An electron in a hexagonal nanocrystal with 19 facets

In nm, the crystal is cut out by x ≤ 2, z ≤ 3, 2x − z ≤ 6 and 2x + z ≤ 6, with their images under rotations by 60° about z. Bound the lowest eigenvalue λ of the continuum −∇² with hard walls, and the confinement energy 38.1λ/m meV for an effective mass of m = 0.04 electron masses.

Bounds are rounded outwards (lower ones down, upper ones up). Gaps, percentages and energies in meV come from the printed bounds.

facet | copies | corners | area | distance from (0, 0, 0) | copies×area/distance
x = 2 | 6 | (2, −2√3/3, −2), (2, 2√3/3, −2), (2, 2√3/3, 2), (2, −2√3/3, 2) | 16√3/3 | 2 | 16√3
z = 3 | 1 | (−3/2, −√3/2, 3), (0, −√3, 3), (3/2, −√3/2, 3), (3/2, √3/2, 3), (0, √3, 3), (−3/2, √3/2, 3) | 9√3/2 | 3 | 3√3/2
2x − z = 6 | 6 | (0, 0, −6), (2, 2√3/3, −2), (2, −2√3/3, −2) | 4√15/3 | 6√5/5 | 20√3/3
2x + z = 6 | 6 | (2, −2√3/3, 2), (2, 2√3/3, 2), (3/2, √3/2, 3), (3/2, −√3/2, 3) | 7√15/12 | 6√5/5 | 35√3/12

The volume is 64√3/3 + 9√3/2 + 16√3 + 7√3 = 293√3/6, and a ball of that volume has a lower level (Faber–Krahn), so λ ≥ 1.330. A trial state that is constant on scaled copies of the surface gives λ ≤ π²Σ(area/distance)/(3×volume) ≈ π²×46.910/(3×84.582), at most 1.825.

The section at height z has the area S = 18√3 + 6√3 z + √3 z²/2 for −6 ≤ z ≤ −2, 8√3 for −2 ≤ z ≤ 2 and 18√3 − 6√3 z + √3 z²/2 for 2 ≤ z ≤ 3. By Faber–Krahn in the plane it costs at least V = (2.4048255…)²π/S, so the lowest level of −f″ + Vf is a lower bound. With each slab's least V, integrate −f″ + Vf = 1.53f downwards from f(3) = 0:

down to z | largest S | V ≥ | −f′/f
2.5 | 10.61 | 1.71 | 2.03
2 | 13.86 | 1.31 | 0.943
1.5 | 13.86 | 1.31 | 0.561
1 | 13.86 | 1.31 | 0.349
0.5 | 13.86 | 1.31 | 0.201
0 | 13.86 | 1.31 | 0.081
−0.5 | 13.86 | 1.31 | −0.030
−1 | 13.86 | 1.31 | −0.144
−1.5 | 13.86 | 1.31 | −0.276
−2 | 13.86 | 1.31 | −0.452
−2.5 | 13.86 | 1.31 | −0.733
−3 | 10.61 | 1.71 | −1.01
−3.5 | 7.794 | 2.33 | −1.20
−4 | 5.413 | 3.35 | −0.856
−4.5 | 3.464 | 5.24 | 0.868
−5 | 1.949 | 9.32 | 2.62
−5.5 | 0.8660 | 20.9 | 4.37
−6 | 0.2165 | 83.9 | 9.08

With no node, λ ≥ 1.53. Among states even under x → −x and y → −y, Liu's Crouzeix–Raviart bound (8850 faces) puts the first two levels above 1.46 and 2.06. Given the second, Lehmann–Goerisch turns each Ritz upper bound into a lower one, here with polynomials on 58 tetrahedra:

degree | functions | lower | upper | gap/upper | time
2 | 73 | 1.41 | 1.66 | 15% | 10 ms
3 | 250 | 1.5917 | 1.6006 | 0.56% | 30 ms
4 | 598 | 1.5973 | 1.5991 | 0.11% | 70 ms
6 | 2039 | 1.59849 | 1.59877 | 0.018% | 0.3 s

With 1.59849 ≤ λ ≤ 1.59877, the energy is 1522.56 to 1522.83 meV, of which Faber–Krahn proves 83% and the slices 96%. The lowest level that is odd under x → −x lies in [3.679, 3.697], by the same method, so it is 1981 to 1999 meV higher.